A quantum dot of 24 unit cubes in four layers

Layer 1:
· A · · · ·
· B · · · ·
· C · · · ·
· D · · · ·

Layer 2:
· · · · · ·
· E F G H I
J K · L · ·
· M · · · ·

Layer 3:
· · · · · ·
· N O P Q R
S T U · V ·
· · · · · ·

Layer 4:
· · · · · ·
· · · · W ·
· · · · X ·
· · · · · ·

Layers are stacked along z, with x to the right and y up the page. Bound the lowest eigenvalue λ of the continuum −∇² in the union of A to X, with ψ = 0 on its surface. Then bound the probabilities of some well-occupied cubes.

Bounds, including those on probabilities, are rounded outwards (lower ones down, upper ones up). Gaps and the probabilities' ranges come from the printed bounds.

Enlarging the dot lowers λ, so the enclosing 6×4×4 box gives λ ≥ π²(1/36 + 1/16 + 1/16) ≥ 1.507. The ball of the same volume 24, with a radius just under 1.7895, lies lower too (Faber–Krahn), so λ ≥ π²/1.7895² ≥ 3.082. Along a wall-to-wall chord of length ℓ, the kinetic energy is at least π²/ℓ² per unit probability. Summed over the axis-parallel chords through a point, 1/ℓ² is 1/25 + 1/9 + 1/9 = 59/225 in E; 1/25 + 1/9 + 1/4 = 361/900 in N and Q; 1/9 + 1/9 + 1/4 = 17/36 in K and T; 1/25 + 1/4 + 1/4 = 27/50 in G and O; 1/25 + 1/9 + 1 = 259/225 in H; 1/16 + 1/9 + 1 = 169/144 in B and C; and no less in A, D, F, I, J, L, M, P, R, S, U, V, W and X. So λ ≥ 59π²/225 ≥ 2.588.

A plane section, which costs at least its own lowest level (certified separately), can replace two of the chords. Each cube then pays for its section and for the chord normal to it.

normal | sections and their lower bounds | a cheapest cube | λ ≥
x | ABCDEKMNT 2.67; HQVWX 4.69; FOU, GLP 9.58; IR, JS 12.33 | E: 2.67 + π²/25 | 3.06
y | BEFGHINOPQRW 2.71; CJKSTU 4.47; DM, VX 12.33; A, L 19.73 | B: 2.71 + π²/16 | 3.32
z | NOPQRSTUV 4.48; EFGHIJKLM 7.61; ABCD 10.48; WX 12.33 | N: 4.48 + π²/9 | 5.57

The inscribed 5×1×2 box EFGHINOPQR gives λ ≤ 129π²/100 ≤ 12.74. A better trial state mixes the normalized ground states of four boxes, each extended by zero: u₁ on EFGHINOPQR (5×1×2, level 12.74), u₂ on BCEKNT (1×2×3, level 13.44), u₃ on JKST (2×1×2, level 14.81) and u₄ on NOTU (2×2×1, level 14.81). Where they overlap, (∫uᵢuⱼ, ∫∇uᵢ·∇uⱼ) is (0.0847, 0.336) for u₁u₂; (0.164, 0.876) for u₁u₄; (0.291, 1.77) for u₂u₃; (0.214, 1.30) for u₂u₄; (0.114, 0.283) for u₃u₄. These are rounded to the safe side, and ψ = 8u₁ + 10u₂ + 6u₃ + 7u₄ has ∫ψ² ≥ 355.376 and ∫|∇ψ|² ≤ 3988.254, so λ ≤ 11.23.

Hersch's method gives each shared face its own number p, and adds p∫ψ² over that face to the energy on one side and −p∫ψ² on the other, which changes nothing in total. Each cube then separates into intervals with these Robin coefficients at their ends (∞ at walls), and λ is at least the lowest cube's level. The table gives each interval's two coefficients and its ground state, with rounded constants and coordinates measured within the cube, and adds up the exact levels, each rounded down.

cube | x ends: ground state | y | z | level ≥
A | (∞, ∞): sin(πx) | (−3.4, ∞): sinh(3.39(1−y)) | (∞, ∞): sin(πz) | 9.86 − 11.51 + 9.86 = 8.21
B | (∞, ∞): sin(πx) | (−0.2, 3.4): sin(1.08(1−y) + 0.31) | (∞, −1.8): sinh(1.68z) | 9.86 + 1.16 − 2.82 = 8.20
C | (∞, ∞): sin(πx) | (1, 0.2): cos(0.990y − 0.79) | (∞, −1.8): sinh(1.68z) | 9.86 + 0.97 − 2.82 = 8.01
D | (∞, ∞): sin(πx) | (∞, −1): y | (∞, −1.5): sinh(1.29z) | 9.86 − 1.66 = 8.20
E | (∞, 1.6): sin(2.20x) | (−0.1, ∞): sin(1.50(1−y)) | (1.8, −0.1): sin(0.973z + 0.50) | 4.83 + 2.26 + 0.94 = 8.03
F | (−1.6, 0.9): cosh(1.64(1−x) + 0.62) | (∞, ∞): sin(πy) | (∞, −0.7): sin(0.921z) | −2.68 + 9.86 + 0.84 = 8.02
G | (−0.9, 1.9): sinh(0.733(1−x) + 0.41) | (3.4, ∞): sin(2.51(1−y)) | (∞, −0.1): sin(1.50z) | −0.54 + 6.28 + 2.26 = 8.00
H | (−1.9, 1.4): cosh(1.91(1−x) + 0.93) | (∞, ∞): sin(πy) | (∞, −0.3): sin(1.35z) | −3.66 + 9.86 + 1.82 = 8.02
I | (−1.4, ∞): sinh(1.14(1−x)) | (∞, ∞): sin(πy) | (∞, −1.1): sinh(0.553z) | −1.31 + 9.86 − 0.31 = 8.24
J | (∞, −2.4): sinh(2.36x) | (∞, ∞): sin(πy) | (∞, 0.7): sin(1.92z) | −5.56 + 9.86 + 3.68 = 7.98
K | (2.4, ∞): sin(2.36(1−x)) | (2.6, 0.1): sin(1.22y + 0.44) | (1.8, −0.1): sin(0.973z + 0.50) | 5.58 + 1.47 + 0.94 = 7.99
L | (∞, ∞): sin(πx) | (∞, −3.4): sinh(3.39y) | (∞, ∞): sin(πz) | 9.86 − 11.51 + 9.86 = 8.21
M | (∞, ∞): sin(πx) | (∞, −2.6): sinh(2.57y) | (1.5, ∞): sin(2.17(1−z)) | 9.86 − 6.61 + 4.72 = 7.97
N | (∞, 0.6): sin(1.88x) | (−0.3, ∞): sin(1.35(1−y)) | (0.1, ∞): sin(1.63(1−z)) | 3.53 + 1.82 + 2.66 = 8.01
O | (−0.6, 2): sin(0.369(1−x) + 0.18) | (1.2, ∞): sin(2.09(1−y)) | (0.7, ∞): sin(1.92(1−z)) | 0.13 + 4.37 + 3.68 = 8.18
P | (−2, 0.4): cosh(2.05(1−x) + 0.20) | (∞, ∞): sin(πy) | (0.1, ∞): sin(1.63(1−z)) | −4.19 + 9.86 + 2.66 = 8.33
Q | (−0.4, 2.5): sin(0.797(1−x) + 0.31) | (2.6, ∞): sin(2.40(1−y)) | (0.3, 2.4): sin(1.30(1−z) + 0.50) | 0.63 + 5.74 + 1.69 = 8.06
R | (−2.5, ∞): sinh(2.46(1−x)) | (∞, ∞): sin(πy) | (1.1, ∞): sin(2.06(1−z)) | −6.08 + 9.86 + 4.24 = 8.02
S | (∞, −1.7): sinh(1.55x) | (∞, ∞): sin(πy) | (−0.7, ∞): sin(0.921(1−z)) | −2.42 + 9.86 + 0.84 = 8.28
T | (1.7, 1.3): cos(1.54x − 0.84) | (∞, 0.3): sin(1.74y) | (0.1, ∞): sin(1.63(1−z)) | 2.36 + 3.03 + 2.66 = 8.05
U | (−1.3, ∞): sinh(0.978(1−x)) | (∞, −1.2): sinh(0.790y) | (∞, ∞): sin(πz) | −0.96 − 0.63 + 9.86 = 8.27
V | (∞, ∞): sin(πx) | (∞, −2.6): sinh(2.57y) | (∞, 1.7): sin(2.22z) | 9.86 − 6.61 + 4.94 = 8.19
W | (∞, ∞): sin(πx) | (0.7, ∞): sin(1.92(1−y)) | (−2.4, ∞): sinh(2.36(1−z)) | 9.86 + 3.68 − 5.56 = 7.98
X | (∞, ∞): sin(πx) | (∞, −0.7): sin(0.921y) | (−1.7, ∞): sinh(1.55(1−z)) | 9.86 + 0.84 − 2.42 = 8.28

Hence λ ≥ 7.97, set by M, which beats the planes' 5.57. Subdividing tightens this. Each row below uses the optimal p on its grid for the lower bound, and Rayleigh–Ritz with piecewise triquadratic functions for the upper one. Graded parts grow as 1:3:5 from both ends.

parts per side | numbers p | functions | lower | upper | gap/upper | time
1 | 33 | 67 | 8.07 | 9.68 | 17% | 10 ms
2 equal | 420 | 975 | 8.51 | 9.45 | 9.9% | 70 ms
4 equal | 3984 | 9919 | 8.89 | 9.35 | 4.9% | 0.9 s
4 graded | 3984 | 9919 | 9.00 | 9.32 | 3.4% | 1.1 s
6 graded | 14148 | 36047 | 9.14 | 9.30 | 1.7% | 9.0 s

Add a potential ±v where the ground state has probability P. As a trial state it gives λ(±v) ≤ λ ± vP, so with λ ≤ 9.30, Hersch's lower bounds on λ(+v) and λ(−v) confine P.

place | v | λ(+v) ≥ | λ(−v) ≥ | proved range of P | best trial state
K | 5 | 9.68 | 7.20 | 7.6% to 42.0% | 21.4%
T | 5 | 9.63 | 7.63 | 6.6% to 33.4% | 18.3%
E | 5 | 9.59 | 7.74 | 5.8% to 31.2% | 16.6%